A lower bound from overlapping impurity models for a benzenoid C₂₆H₁₆ hydrocarbon of six rings in the Hubbard model

The molecule is C₂₆H₁₆, with the SMILES c1ccc2cc3c(ccc4c5cc6ccccc6cc5ccc34)cc2c1. Its 26 carbons, numbered in that order, have one π orbital each, and the 31 bonds are 1–2–…–23, 24–25–26, 1–26, 4–25, 6–23, 7–24, 10–23, 11–20 and 13–18. The Hamiltonian is H = −t Σ hᵢⱼ + U Σ nᵢ↑nᵢ↓, where hᵢⱼ = Σσ (c†ᵢσ cⱼσ + h.c.) hops along a bond. Here t = 1 and U = 2, so energies are in units of t.

We bound E₀, the lowest energy of this finite lattice model with 26 π electrons, by writing H as small impurity models plus free electrons.

Bounds are rounded outwards (lower ones down, upper ones up). Gaps and their percentages come from the printed numbers.

The Hückel levels are ±2.543, ±2.358, ±2.125, ±1.826, ±1.534, ±1.472, ±1.347, ±1.217, ±1.116, ±1, ±0.787, ±0.570 and ±0.348, so 26 free electrons close a shell below a gap of 0.696. The best determinant found, which breaks spin symmetry with |n↑ − n↓| up to 0.15, gives −23.485 and a matrix-product state of bond dimension 320 gives E₀ ≤ −25.151. The difference, 1.666, serves as the correlation energy.

Let P be the spin-summed density matrix of free electrons at a temperature τ. For τ = 0.5, the best of seven tried for single atoms, the chemical potential is 0.00 and the occupations, each rounded from its full value, are 1.99, 1.98, 1.97, 1.95, 1.91, 1.90, 1.87, 1.84, 1.81, 1.76, 1.66, 1.52, 1.33, 0.67, 0.48, 0.34, 0.24, 0.19, 0.16, 0.13, 0.10, 0.09, 0.05, 0.03, 0.02 and 0.01. In P, atom i is tied to just one other orbital, its bath fᵢ ∝ Σ Pᵢⱼcⱼ over j ≠ i. Since 2n↑n↓ = (n − 1)² + (n − 1), we take from H, for each atom, the two-orbital piece (nᵢ − 1)² − vΣσ(c†ᵢσfᵢσ + h.c.), with fᵢ normalized. What remains has no interaction, and the lowest energies of all the parts add up to a lower bound, although the fᵢ overlap. A piece's lowest energy is 0.5 − √(0.25 + 4v²). Below, fᵢ is row i of 100P, rounded and without its smallest entries, for the first of the equivalent atoms; v is tuned; and the slack is the piece's mean in the symmetry-averaged trial state less its bound.

atoms | fᵢ ∝ | v | energy ≥ | slack
1, 16 | 59c₂₆ + 56c₂ − 15c₄ − 7c₂₄ + 4c₆ | 0.5 | −0.6181 | 0.053
2, 15 | 58c₃ + 56c₁ − 15c₂₅ − 7c₅ + 4c₇ | 0.49 | −0.6002 | 0.054
3, 14 | 58c₂ + 51c₄ − 17c₂₆ − 7c₆ − 3c₂₄ | 0.44 | −0.5122 | 0.063
4, 13 | 52c₅ + 51c₃ + 46c₂₅ − 15c₁ − 12c₇ − 5c₂₃ + 4c₉ | 0.61 | −0.8185 | 0.055
5, 12 | 53c₆ + 52c₄ − 15c₂₄ − 8c₂₂ − 7c₂ − 5c₁₀ − 4c₈ − 3c₂₆ | 0.39 | −0.4265 | 0.086
6, 11 | 53c₅ + 46c₇ + 45c₂₃ − 13c₉ − 12c₂₅ − 7c₃ − 7c₂₁ + 4c₁ | 0.52 | −0.6540 | 0.063
7, 20 | 52c₂₄ + 50c₈ + 46c₆ − 12c₄ − 12c₁₀ − 6c₂₆ − 5c₂₂ + 4c₂ + 3c₂₀ | 0.56 | −0.7266 | 0.062
8, 21 | 59c₉ + 50c₇ − 13c₂₃ − 7c₁₁ − 6c₂₅ − 4c₅ + 4c₂₁ | 0.41 | −0.4605 | 0.072
9, 22 | 59c₈ + 51c₁₀ − 13c₆ − 8c₁₂ − 8c₂₄ − 5c₂₀ + 4c₄ − 4c₂₂ | 0.44 | −0.5122 | 0.062
10, 23 | 51c₉ + 47c₂₃ + 45c₁₁ − 13c₂₁ − 12c₇ − 5c₅ − 5c₁₃ − 3c₁₉ + 3c₂₅ | 0.52 | −0.6540 | 0.078
17, 26 | 59c₁₆ + 51c₁₈ − 17c₁₄ − 6c₂₀ − 3c₁₂ | 0.42 | −0.4776 | 0.066
18, 25 | 52c₁₉ + 51c₁₇ + 46c₁₃ − 15c₁₅ − 12c₁₁ − 6c₂₁ + 3c₂₃ | 0.66 | −0.9116 | 0.053
19, 24 | 52c₁₈ + 52c₂₀ − 15c₁₂ − 8c₂₂ − 7c₁₆ − 3c₁₀ − 3c₁₄ | 0.35 | −0.3603 | 0.092

The 26 pieces add up to at least −15.4646. H's one-body matrix less theirs has eigenvalues e = ±1.3797, ±1.1547, ±0.9171, ±0.7107, ±0.5219, ±0.4280, ±0.3432, ±0.2567, ±0.1180, ±0.1176, ±0.0358, ±0.0010 and ±0.0008, and the remainder is Σ e(n − 1) over those orbitals. With 26 electrons Σ e(n − 1) is at least −11.971, so E₀ ≥ −11.971 − 15.4646 = −27.4356. The 26 pieces' slacks add up to 1.718, which is 75% of the 2.2846 between this and the upper bound. The pieces take so much hopping that the gap at the Fermi level shrinks from 0.696 to almost nothing in the remainder.

With P unrounded, τ sets how far the baths reach. A piece can also be a bond with its baths (orthogonalized to it and each other), any one-body terms and tuned shares of U. Each bound is found and verified in about 0.6 s for atoms and 2.8 s for bonds, and gaps are shares of the correlation energy.

τ | neighbours' share of Σ Pᵢⱼ², i ≠ j | E₀ ≥ from 26 atoms | gap | E₀ ≥ from 31 bonds | gap
0.1 | 85% | −28.539 | 203% | −26.731 | 95%
0.2 | 88% | −28.081 | 176% | −26.446 | 78%
0.3 | 90% | −27.681 | 152% | −26.266 | 67%
0.5 | 95% | −27.354 | 132% | −26.089 | 56%
0.7 | 97% | −27.433 | 137% | −26.054 | 54%
1 | 99% | −27.769 | 157% | −26.157 | 60%
2 | 99.9% | −28.446 | 198% | −26.446 | 78%

Without baths, the bounds and gaps are −36.484 (680%) for atoms, −33.454 (498%) for bonds, −29.851 (282%) for triples and −27.434 (137%) for connected sets of four. At best, −26.054 ≤ E₀ ≤ −25.151. At other U, the best of those temperatures give:

U | best determinant | E₀ ≤ | τ | E₀ ≥ from atoms | gap | τ | E₀ ≥ from bonds | gap
0.5 | −33.233 | −33.337 | 0.2 | −33.625 | 277% | 0.1 | −33.432 | 91%
1 | −29.983 | −30.397 | 0.3 | −31.263 | 209% | 0.2 | −30.756 | 87%
4 | −14.254 | −17.269 | 1 | −21.404 | 137% | 1 | −18.828 | 52%
8 | −7.577 | −9.702 | 2 | −13.949 | 200% | 2 | −11.127 | 67%